Building Bazley's bound for ¹Σg⁺, ³Σu⁺ and ¹Σu⁺ in Li₂He₂⁸⁺ (line with spacings R, 2R and R, R = 1 bohr)

Two electrons move in the continuum around fixed nuclei: He(1), Li(1), Li(2) and He(2) lie on a line in that order, with spacings R, 2R and R, where R = 1. In atomic units Ĥ = h₁ + h₂ + 1/r₁₂, with h = −∇²/2 − 2/r_He(1) − 3/r_Li(1) − 3/r_Li(2) − 2/r_He(2). Energies omit the nuclear repulsion, 2·6/1 + 9/2 + 2·6/3 + 4/4 = 21.5. The point group is D∞h, of whose rotations about the z axis only multiples of 45° are used to sort the states. In each of the sectors ¹Σg⁺ (totally symmetric), ³Σu⁺ (transforming like z) and ¹Σu⁺, the levels are E₀ ≤ E₁ ≤ …, with each multiplet counted once. Which configurations carry the lower bound on E₀?

Bounds are rounded outwards (lower ones down, upper ones up), and M's diagonal is rounded up with a margin. Gaps and percentages come from the printed numbers.

The states of h below −2.54 are counted by the eigenvalues above 1 of its Birman–Schwinger kernel. Expanding that in 2024 Sturmians, with a bound on the rest, shows that eigenvalue number 24 is at most 0.986, so there are only 23: 5×σg + 4×σu + 3×πu + 2×πg + δg + δu. Gaussian orbitals |i⟩ approximate those, and 2×σg + 2×σu + πg + 2×πu more, marked °, allow for correlation. Bounds on their residuals prove h ≥ Σ eᵢ|i⟩⟨i| − 2.54(1 − P), where P projects on all 33. These are the main ones used below, with their radius about the centre of charge, their mean inverse distance from each kind of centre (which shows where they sit) and their e:

orbital | √⟨r²⟩ | ⟨1/r_He(1)⟩ | ⟨1/r_Li(1)⟩ | e
1σg | 1.21 | 0.72 | 1.70 | −8.782
1σu | 1.24 | 0.74 | 1.73 | −8.677
2σg | 1.82 | 1.13 | 0.79 | −5.921
2σu | 1.98 | 1.23 | 0.84 | −5.685
3σg | 1.5 | 0.59 | 0.96 | −4.549
3σu | 2.1 | 0.53 | 0.63 | −3.463
4σg | 2.0 | 0.57 | 0.62 | −3.442
4σu | 3.0 | 0.52 | 0.50 | −2.765
6σg° | 1.8 | 0.79 | 1.30 | −2.230
5σu° | 1.7 | 0.68 | 1.26 | −1.952
7σg° | 2.0 | 0.79 | 1.09 | −1.556
6σu° | 2.1 | 0.91 | 1.22 | −1.185

Without repulsion a configuration has its bare energy, the sum of its e. A state with an electron outside P is only known to lie above −8.782 − 2.54 = −11.322, a ceiling on every bound from these orbitals. Bazley's projection restores part of the repulsion: by Cauchy–Schwarz, 1/r₁₂ is at least the operator that is (Q r₁₂ Q)⁻¹ on a set Q of configurations and 0 elsewhere, so that replacement lowers every level. A bound is set either by an eigenvalue of the matrix inside Q or by something left outside. Q starts from the lowest configuration. Each later step adds the lowest one outside if that holds the bound down, and otherwise the one that gains most at that step. The first few give a certificate: with their bare energies D on a diagonal and a rounded matrix M ≥ Q r₁₂ Q, completing squares in D + M⁻¹ − x leaves as many negative ones as there are eigenvalues below x. That is done with the exact M⁻¹ and shown rounded, without terms under 0.0005, and rounding M and x can leave it a little below the table's row for the same configurations. The conclusions use each table's last row, and not these short certificates.

¹Σg⁺ has 7·8/2 (σg⊗σg) + 6·7/2 (σu⊗σu) + 5·6/2 (πu⊗πu) + 3·4/2 (πg⊗πg) + 1·2/2 (δg⊗δg) + 1·2/2 (δu⊗δu) = 72 configurations. From above, 256 correlated Gaussians give −16.9914, which leaves 0.5726 to recover from bare (1σg)².

added to Q | its bare energy | bound set by | E₀ ≥ | recovered
(1σg)² | −8.782 − 8.782 = −17.564 | (1σu)² | −17.354 | 36.7%
(1σu)² | −8.677 − 8.677 = −17.354 | Q's matrix | −17.024 | 94.3%
1σg 2σg | −8.782 − 5.921 = −14.703 | Q's matrix | −17.011 | 96.6%
1σg 4σg | −8.782 − 3.442 = −12.224 | Q's matrix | −17.010 | 96.8%
1σg 6σg° | −8.782 − 2.230 = −11.012 | Q's matrix | −17.008 | 97.1%
1σu 2σu | −8.677 − 5.685 = −14.362 | Q's matrix | −17.007 | 97.3%
1σu 5σu° | −8.677 − 1.952 = −10.629 | Q's matrix | −17.007 | 97.3%
all 72 |  | Q's matrix | −17.003 | 98.0%

For the first three, with x = −17.012:

rows of M | rows of M⁻¹, to four decimals | diagonal of D + M⁻¹ − x
1.477  −0.755  −0.283 | 0.9205  0.4467  0.0786 | 0.3685
−0.755  1.511  0.254 | 0.4467  0.8941  −0.0538 | 0.5521
−0.283  0.254  1.870 | 0.0786  −0.0538  0.5540 | 2.8630

The quadratic form is about 2.863(v₃ + 0.027v₁ − 0.019v₂)² + 0.551(v₂ + 0.813v₁)² + 0.0018v₁². Outside Q nothing is below 1σu 2σu at −14.362, so E₀ ≥ −17.012, against the table's −17.011. Ignoring everything outside Q, (1σg)² alone, with its own ⟨r₁₂⟩, would give the false −17.564 + 1/1.476 ≈ −16.886. Using only M's diagonal would give −16.887, which is 0.1044 above the upper bound.

³Σu⁺ has 7·6 (σg⊗σu) + 5·3 (πu⊗πg) + 1·1 (δg⊗δu) = 58 configurations. From above, 256 correlated Gaussians give −16.9827, which leaves 0.4763 to recover from bare 1σg 1σu.

added to Q | its bare energy | bound set by | E₀ ≥ | recovered
1σg 1σu | −8.782 − 8.677 = −17.459 | Q's matrix | −17.015 | 93.2%
1σu 2σg | −8.677 − 5.921 = −14.598 | Q's matrix | −17.003 | 95.7%
1σg 2σu | −8.782 − 5.685 = −14.467 | Q's matrix | −17.000 | 96.4%
1σu 4σg | −8.677 − 3.442 = −12.119 | Q's matrix | −16.999 | 96.6%
1σu 3σg | −8.677 − 4.549 = −13.226 | Q's matrix | −16.998 | 96.8%
1σu 7σg° | −8.677 − 1.556 = −10.233 | Q's matrix | −16.997 | 97.0%
1σg 4σu | −8.782 − 2.765 = −11.547 | Q's matrix | −16.996 | 97.2%
all 58 |  | Q's matrix | −16.994 | 97.6%

For the first three, with x = −17.003:

rows of M | rows of M⁻¹, to four decimals | diagonal of D + M⁻¹ − x
2.26  −0.37  0.30 | 0.4590  0.0686  −0.0396 | 0.0030
−0.37  2.02  −0.79 | 0.0686  0.5902  0.2112 | 2.9952
0.30  −0.79  2.11 | −0.0396  0.2112  0.5586 | 3.0946

The quadratic form is about 3.095(v₃ − 0.013v₁ + 0.068v₂)² + 2.981(v₂ + 0.024v₁)² + 0.0007v₁². Outside Q nothing is below 1σu 3σg at −13.226, so E₀ ≥ −17.003, against the table's −17.000.

¹Σu⁺ has 7·6 (σg⊗σu) + 5·3 (πu⊗πg) + 1·1 (δg⊗δu) = 58 configurations. From above, 256 correlated Gaussians give −15.7568, which leaves 1.7022 to recover from bare 1σg 1σu.

added to Q | its bare energy | bound set by | E₀ ≥ | recovered
1σg 1σu | −8.782 − 8.677 = −17.459 | Q's matrix | −16.105 | 79.5%
1σu 3σg | −8.677 − 4.549 = −13.226 | Q's matrix | −16.069 | 81.7%
1σg 2σu | −8.782 − 5.685 = −14.467 | Q's matrix | −16.045 | 83.1%
1σg 3σu | −8.782 − 3.463 = −12.245 | Q's matrix | −16.032 | 83.8%
1σg 5σu° | −8.782 − 1.952 = −10.734 | Q's matrix | −16.014 | 84.9%
1σu 6σg° | −8.677 − 2.230 = −10.907 | Q's matrix | −16.002 | 85.6%
1σg 6σu° | −8.782 − 1.185 = −9.967 | Q's matrix | −15.992 | 86.2%
all 58 |  | Q's matrix | −15.905 | 91.3%

For the first three, with x = −16.047:

rows of M | rows of M⁻¹, to four decimals | diagonal of D + M⁻¹ − x
0.739  −0.200  −0.145 | 1.4319  0.1909  0.1378 | 0.0199
−0.200  1.761  −0.362 | 0.1909  0.6152  0.1246 | 3.4362
−0.145  −0.362  2.009 | 0.1378  0.1246  0.5302 | 2.1102

The quadratic form is about 3.436(v₂ + 0.056v₁ + 0.036v₃)² + 2.106(v₃ + 0.062v₁)² + 0.0011v₁². Outside Q nothing is below 1σu 2σg at −14.598, so E₀ ≥ −16.047, against the table's −16.045.

Taking out of the full Q every configuration with an orbital of one symmetry lowers the bounds by:

orbitals | ¹Σg⁺ | ³Σu⁺ | ¹Σu⁺
σg | 0.561 (to bare (1σg)²) | 0.465 (to bare 1σg 1σu) | 1.554 (to bare 1σg 1σu)
σu | 0.351 (to bare (1σu)²) | 0.465 (to bare 1σg 1σu) | 1.554 (to bare 1σg 1σu)
πu | 0.001 | under 0.001 | 0.034
πg | under 0.001 | under 0.001 | 0.034
δg | under 0.001 | under 0.001 | under 0.001
δu | under 0.001 | under 0.001 | under 0.001

The full bounds took 35 s. In the vector that attains each (uncertified), the slack comes from the projected repulsion and from replacing h by e. Those two parts reach from the unrounded bound up to that vector's own true energy, and so need not add up to the gap to the Gaussians' upper bound. That gap is also given relative to the ionization energy (the ion's ground energy, from a separate trial function, less this level's upper bound: −8.777 + 16.991 = 8.214 for ¹Σg⁺, −8.777 + 16.982 = 8.205 for ³Σu⁺, −8.777 + 15.756 = 6.979 for ¹Σu⁺).

sector | leading weights | true − projected repulsion | ⟨h₁ + h₂⟩ − bare | gap
¹Σg⁺ | (1σg)² 0.594, (1σu)² 0.404, 1σg 2σg 0.0010 | 0.4745 − 0.4722 = 0.0023 | 0.0096 | 0.0116 (0.14%)
³Σu⁺ | 1σg 1σu 0.998, 1σu 2σg 0.00076, 1σg 2σu 0.00031 | 0.4633 − 0.4620 = 0.0013 | 0.0094 | 0.0113 (0.14%)
¹Σu⁺ | 1σg 1σu 0.982, 1σg 2σu 0.0070, 1σu 3σg 0.0062 | 1.6377 − 1.4794 = 0.1583 | 0.0122 | 0.1482 (2.1%)